Sharing the kinetic energy among the terms of the potential −1/√r + r⁶

In the continuum in three dimensions, H = −∇² + V(r) (ħ = 1, mass ½), with V(r) = −1/√r + r⁶. Bound the lowest level E for ℓ = 0, ℓ = 1 and ℓ = 3 by splitting H into two one-term problems. Errors, in brackets, are relative to the kinetic energy.

Bounds are rounded outwards (lower ones down, upper ones up), and the scaled levels ε are rounded down. Errors come from the printed numbers.

Give each term a share x of T = −∇². The lowest level of a sum is at least the sum of the lowest levels, which by scaling are ε/x^(1/3) for −1/√r and x^(3/4) ε for r⁶. Each ε is the level for coefficients of unit size. It depends on λ, where the centrifugal term is (λ² − ¼)/r². Validated node counts bound ε from below. The best shares make ⟨T⟩ equal in the pieces' own ground states. Next, λ²/r² can have its own shares y, so that a piece's kinetic part is proportional to x(−d²/dr² − 1/(4r²)) + yλ²/r², and its own λ is λ√(y/x). The best y make the pieces agree on ⟨1/r²⟩ too. Moments are uncertified, as is a piece's slack, which is its energy in the true state minus its lowest level. Errors are measured from the middle of the true level's interval.

For ℓ = 0, λ = 0.5, and the true level has 3.1235 < E < 3.1236, ⟨T⟩ ≈ 3.34 and ⟨1/r²⟩ ≈ 3.96. With ε = −0.438042 and 4.33859, equal shares give −0.552 + 2.580, or E ≥ 2.02 (33%), and ⟨T⟩ ≈ 0.368 and 3.87. Shares 0.0957 and 0.9043 give −0.9577 + 4.0233, or E ≥ 3.065 (1.8%), with ⟨T⟩ ≈ 3.34 and 3.34, and ⟨1/r²⟩ ≈ 5.92 and 3.79. With both kinds of share:
term | x | y | own λ | ε | level | ⟨1/r²⟩ | share of slack
−1/√r | 0.053 | 0.187 | 0.93919 | −0.351678 | −0.93624 | 4.01 | 94%
r⁶ | 0.947 | 0.813 | 0.46328 | 4.2034 | 4.03518 | 4.01 | 6%
This sums to E ≥ 3.098 (0.76%), so y removes 56% of the error. The radial function exp(−½(r/b)²) has ⟨H⟩ ≈ 1.5/b² − 1.02277/√b + 13.125b⁶. At b = 0.657 that is 3.475 − 1.262 + 1.056, so E ≤ 3.27 (4.4%). The radial function exp(−½(r/b)^2.6) has ⟨H⟩ ≈ 2.230584/b² − 1.09867/√b + 3.41934b⁶. At b = 0.817 that is 3.3418 − 1.2155 + 1.0169, so E ≤ 3.144 (0.61%).

For ℓ = 1, λ = 1.5, and the true level has 7.40863 < E < 7.40864, ⟨T⟩ ≈ 6.42 and ⟨1/r²⟩ ≈ 1.54. With ε = −0.286611 and 8.46549, equal shares give −0.361 + 5.034, or E ≥ 4.67 (43%), and ⟨T⟩ ≈ 0.241 and 7.55. Shares 0.0426 and 0.9574 give −0.82065 + 8.19355, or E ≥ 7.372 (0.57%), with ⟨T⟩ ≈ 6.42 and 6.42, and ⟨1/r²⟩ ≈ 2.02 and 1.53. With both kinds of share:
term | x | y | own λ | ε | level | ⟨1/r²⟩
−1/√r | 0.015 | 0.0639 | 3.0960 | −0.197124 | −0.79930 | 1.55
r⁶ | 0.985 | 0.9361 | 1.4623 | 8.29527 | 8.20177 | 1.54
This sums to E ≥ 7.4024 (0.097%), so y removes 83% of the error. The radial function r exp(−½(r/b)^2.7) has ⟨H⟩ ≈ 4.27857/b² − 0.9541/√b + 6.96506b⁶. At b = 0.816 that is 6.4257 − 1.0562 + 2.0562, so E ≤ 7.426 (0.27%).

For ℓ = 3, λ = 3.5, and the true level has 17.96546 < E < 17.96547, ⟨T⟩ ≈ 14.2 and ⟨1/r²⟩ ≈ 0.842. With ε = −0.184006 and 18.9027, equal shares give −0.23 + 11.24, or E ≥ 11.0 (49%), and ⟨T⟩ ≈ 0.155 and 16.9. Shares 0.0168 and 0.9832 give −0.7184 + 18.6640, or E ≥ 17.945 (0.14%), with ⟨T⟩ ≈ 14.3 and 14.2, and ⟨1/r²⟩ ≈ 0.989 and 0.840. With both kinds of share:
term | x | y | own λ | ε | level | ⟨1/r²⟩
−1/√r | 0.0045 | 0.0211 | 7.5788 | −0.116263 | −0.70421 | 0.840
r⁶ | 0.9955 | 0.9789 | 3.4707 | 18.7314 | 18.66815 | 0.842
This sums to E ≥ 17.9639 (0.011%), so y removes 92% of the error. The radial function r³ exp(−½(r/b)^2.8) has ⟨H⟩ ≈ 9.27173/b² − 0.840838/√b + 16.9455b⁶. At b = 0.807 that is 14.2368 − 0.9360 + 4.6805, so E ≤ 17.982 (0.12%).